A particle in a convex quadrilateral

The vertices are A(1, 0), B(8, 2), C(4, 3) and D(0, 1). Bound the lowest eigenvalue λ of the continuum −∇² with hard walls.

Bounds are rounded outwards (lower ones down, upper ones up), and mean energies are rounded up. Gaps and errors come from the printed bounds.

Each side has a linear function d that vanishes on it, and a point's distance from it is d/|∇d|.

side | function | length | value at (4, 2) | length/distance
AB | d₁ = 7y + 2 − 2x | √53 | 8 | 53/8
BC | d₂ = 16 − x − 4y | √17 | 4 | 17/4
CD | d₃ = x + 2 − 2y | 2√5 | 2 | 5
DA | d₄ = x + y − 1 | √2 | 5 | 2/5

The area is S = 10.5, the perimeter P = 17.290, and the last column adds up to Q = 16.275. As 2d₁ + d₂ + 5d₃ = 30, the inradius is R ≤ 30/(2√53 + √17 + 5√5) ≤ 1.005. With j = 2.4048255… the first zero of J₀, the classical inequalities for convex regions give:

name | inequality | bound
Hersch | λ ≥ (π/2R)² | 2.442
Makai | λ ≥ (πP/4S)² | 1.672
Faber–Krahn | λ ≥ πj²/S | 1.730
Pólya–Szegő | λ ≤ j²Q/2S | 4.482
Pólya | λ ≤ (πP/2S)² | 6.691

Next, |∇ψ|² = (1/5)(∂xψ − 2∂yψ)² + (1/5)(2∂xψ + ∂yψ)². The longest chords in these directions are (15/16)×(1, −2) (between C and (79/16, 9/8)) and (5/2)×(2, 1) (between A and (6, 5/2)). On a chord t×v, the squared derivative along v costs at least π²/t², so λ ≥ π²(256/1125 + 4/125) ≥ 2.561.

Barta's bound is the infimum of −∇²φ/φ for a positive φ. With φ = d₁ d₂^0.3 d₃^0.8 that ratio is

3.57/d₂² + 0.8/d₃² + 15.6/(d₁d₂) + 25.6/(d₁d₃) − 3.36/(d₂d₃).

Exact Bernstein coefficients on 23 triangles show it to be at least 2.07. At (4.1, 2), where d = (7.8, 3.9, 2.1, 5.1), it is 2.082. This bound is below Hersch's.

Crouzeix–Raviart elements prove λ₂ ≥ 4.75, so Temple's bound is mean − variance/(4.75 − mean). The trial states are d₁d₂d₃d₄ times a polynomial. The mean energy and variance below belong to the polynomial that is best for Temple, and Rayleigh's upper bound has its own.

degree | terms | mean | variance | Temple | Rayleigh | gap/Rayleigh | time
0 | 1 | 4.186 | 14.4 | no bound | 4.186 | – | 4 ms
1 | 3 | 3.569 | 2.4138 | 1.525 | 3.557 | 57% | 4 ms
2 | 6 | 3.5566 | 2.2049 | 1.709 | 3.470 | 51% | 5 ms
4 | 15 | 3.653 | 0.763 | 2.957 | 3.366 | 12% | 10 ms
6 | 28 | 3.843 | 0.623 | 3.156 | 3.352 | 5.8% | 10 ms
8 | 45 | 3.922 | 0.5775 | 3.224 | 3.3497 | 3.8% | 30 ms

Lehmann–Goerisch with 626 quintic finite-element functions gives 3.348537 ≤ λ ≤ 3.348539. Measured from the latter, Temple's error at degree 8 is about 110 times Rayleigh's. At C, with 139.4°, ψ grows as r^1.29, but these polynomials as r².